One hole at infinite repulsion on a graph of seven sites and eleven bonds

Six electrons, at most one to a site, move with the hopping T for each spin, whose one-particle matrix is also called T. For this Hamiltonian H, enclose the lowest eigenvalue E₀, and compare it with the fully polarized states, for
  (a) T = (3c₁†c₂ + 3c₁†c₃ + 3c₂†c₄ + c₂†c₅ + c₃†c₄ + 3c₃†c₅ + 3c₄†c₅ + 3c₄†c₆ + 3c₄†c₇ + 3c₅†c₆ + 3c₅†c₇ + h.c.)
  (b) T = −(c₁†c₂ + c₁†c₃ + c₂†c₄ + c₂†c₅ + c₃†c₄ + c₃†c₅ + 3c₄†c₅ + c₄†c₆ + 3c₄†c₇ + 3c₅†c₆ + c₅†c₇ + h.c.)
  (c) T = −(c₁†c₂ + c₁†c₃ + c₂†c₄ + c₂†c₅ + c₃†c₄ + c₃†c₅ + 3c₄†c₅ + c₄†c₆ + c₄†c₇ + c₅†c₆ + c₅†c₇ + h.c.)
  (d) T = (3c₁†c₂ + 3c₁†c₃ + 3c₂†c₄ + 3c₂†c₅ + 2c₃†c₄ + 2c₃†c₅ + 2c₄†c₅ + 2c₄†c₆ + c₄†c₇ + 2c₅†c₆ + c₅†c₇ + h.c.)

Bounds are rounded outwards (lower ones down, upper ones up). Percentages come from the rounded numbers as printed.

(a) Split a state by the hole's site. Each hop maps one part unitarily onto another, so by Cauchy–Schwarz the energy is at least that of one particle whose amplitudes are the parts' norms, with every hopping negative (Nagaoka). For a positive vector, the least ratio of image to vector bounds that matrix from below. The negative hoppings map (9, 13, 13, 23, 23, 15, 15) to (−78, −119, −119, −211, −211, −138, −138), so E₀ ≥ −46/5 = −9.2.

Among polarized electrons the hole moves with −T. Here −T already has only negative hoppings, so a polarized state is a ground state. The amplitudes (3, 5, 5, 9, 9, 6, 6) go to (−30, −45, −45, −83, −83, −54, −54), and ⟨H⟩ = −2682/293 ≤ −9.1535.

Hence −9.2 ≤ E₀ ≤ −9.1535, a gap of 0.51% of the trial energy's depth below the spectrum's mean (at 0). Numerically (uncertified) E₀ ≈ −9.1566, so the lower bound has 93% of the slack.

(b) The negative hoppings map (3, 9, 9, 25, 25, 16, 16) to (−18, −53, −53, −157, −157, −100, −100), so E₀ ≥ −6.28.

For the hole's amplitudes x in a polarized state, xᵀ(4 − T)x = (1/4)(4x₁ + x₂ + x₃)² + (1/4)(x₄ + 3x₅ + 4x₆)² + (1/4)(3x₄ + x₅ + 4x₇)² + (1/6)(2x₂ + 2x₃ + 3x₄ + 3x₅)² + (1/444)(37x₂ − 11x₃)² + (104/37)x₃², so no polarized state lies below −4.

Pair the electrons instead, in singlets (i,j) = (c†ᵢ↑c†ⱼ↓ + c†ⱼ↑c†ᵢ↓)/√2, and add up one pairing for each site of the hole:
hole | singlets | amplitude a
1 | (2,6)(3,7)(4,5) | 0
2 | (1,7)(3,6)(4,5) | −1
3 | (1,2)(4,5)(6,7) | −1
4 | (1,2)(3,6)(5,7) | 4
5 | (1,2)(3,6)(4,7) | 4
6 | (1,2)(3,5)(4,7) | 2
7 | (1,2)(3,6)(4,5) | 3
A hop moves one end of a singlet, and each loop of 2k sites by which two pairings differ gives their overlap a factor (−½)ᵏ⁻¹. The hops have the overlaps −1/2 on 1–2, 1–3, 2–4, 2–5, 3–4, 3–5, 4–6; 1 on 4–5, 4–7, 5–6, 5–7. So ⟨H⟩ = −2Σ |Tᵢⱼ|·overlap·aᵢaⱼ/Σ aᵢ² = −2(2 + 2 + 2 + 2 + 48 − 4 + 36 + 24 + 12)/47 = −248/47 ≤ −5.2765, and no ground state is fully polarized.

Hence −6.28 ≤ E₀ ≤ −5.2765, a gap of 19% of the trial energy's depth below the spectrum's mean (at 0). Numerically E₀ ≈ −5.6179, so the lower bound has 66% of the slack.

(c) The negative hoppings map (4, 9, 9, 19, 19, 8, 8) to (−18, −42, −42, −91, −91, −38, −38), so E₀ ≥ −91/19 ≥ −4.7895.

For the hole's amplitudes x in a polarized state, xᵀ(3 − T)x = (1/3)(3x₁ + x₂ + x₃)² + (1/3)(x₄ + x₅ + 3x₆)² + (1/3)(x₄ + x₅ + 3x₇)² + (1/21)(3x₂ + 3x₃ + 7x₄ + 7x₅)² + (1/987)(47x₂ − 16x₃)² + (93/47)x₃², so no polarized state lies below −3.

Pair the electrons instead:
hole | singlets | amplitude a
1 | (2,6)(3,7)(4,5) | 1
2 | (1,6)(3,7)(4,5) | 4
3 | (1,6)(2,7)(4,5) | −2
4 | (1,6)(2,5)(3,7) | 7
5 | (1,6)(2,4)(3,7) | 7
6 | (1,2)(3,7)(4,5) | −2
7 | (1,6)(2,3)(4,5) | −2
The hops have the overlaps 1 on 1–2, 2–4, 2–5, 4–5; −1/2 on 1–3, 3–4, 3–5, 4–6, 4–7, 5–6, 5–7. So ⟨H⟩ = −2(4 + 1 + 28 + 28 + 7 + 7 + 147 + 7 + 7 + 7 + 7)/127 = −500/127 ≤ −3.9370, and no ground state is fully polarized.

Hence −4.7895 ≤ E₀ ≤ −3.9370, a gap of 22% of the trial energy's depth below the spectrum's mean (at 0). Numerically E₀ ≈ −4.2506, so the lower bound has 63% of the slack.

(d) The negative hoppings map (6, 9, 7, 9, 9, 5, 3) to (−48, −72, −54, −72, −72, −36, −18), so E₀ ≥ −8.

Here −T already has only negative hoppings, so a polarized state is a ground state. The amplitudes (5, 8, 6, 8, 8, 4, 2) go to (−42, −63, −47, −62, −62, −32, −16), and ⟨H⟩ = −2148/273 = −716/91 ≤ −7.8681.

Hence −8 ≤ E₀ ≤ −7.8681, a gap of 1.7% of the trial energy's depth below the spectrum's mean (at 0). Numerically E₀ ≈ −7.8726, so the lower bound has 97% of the slack.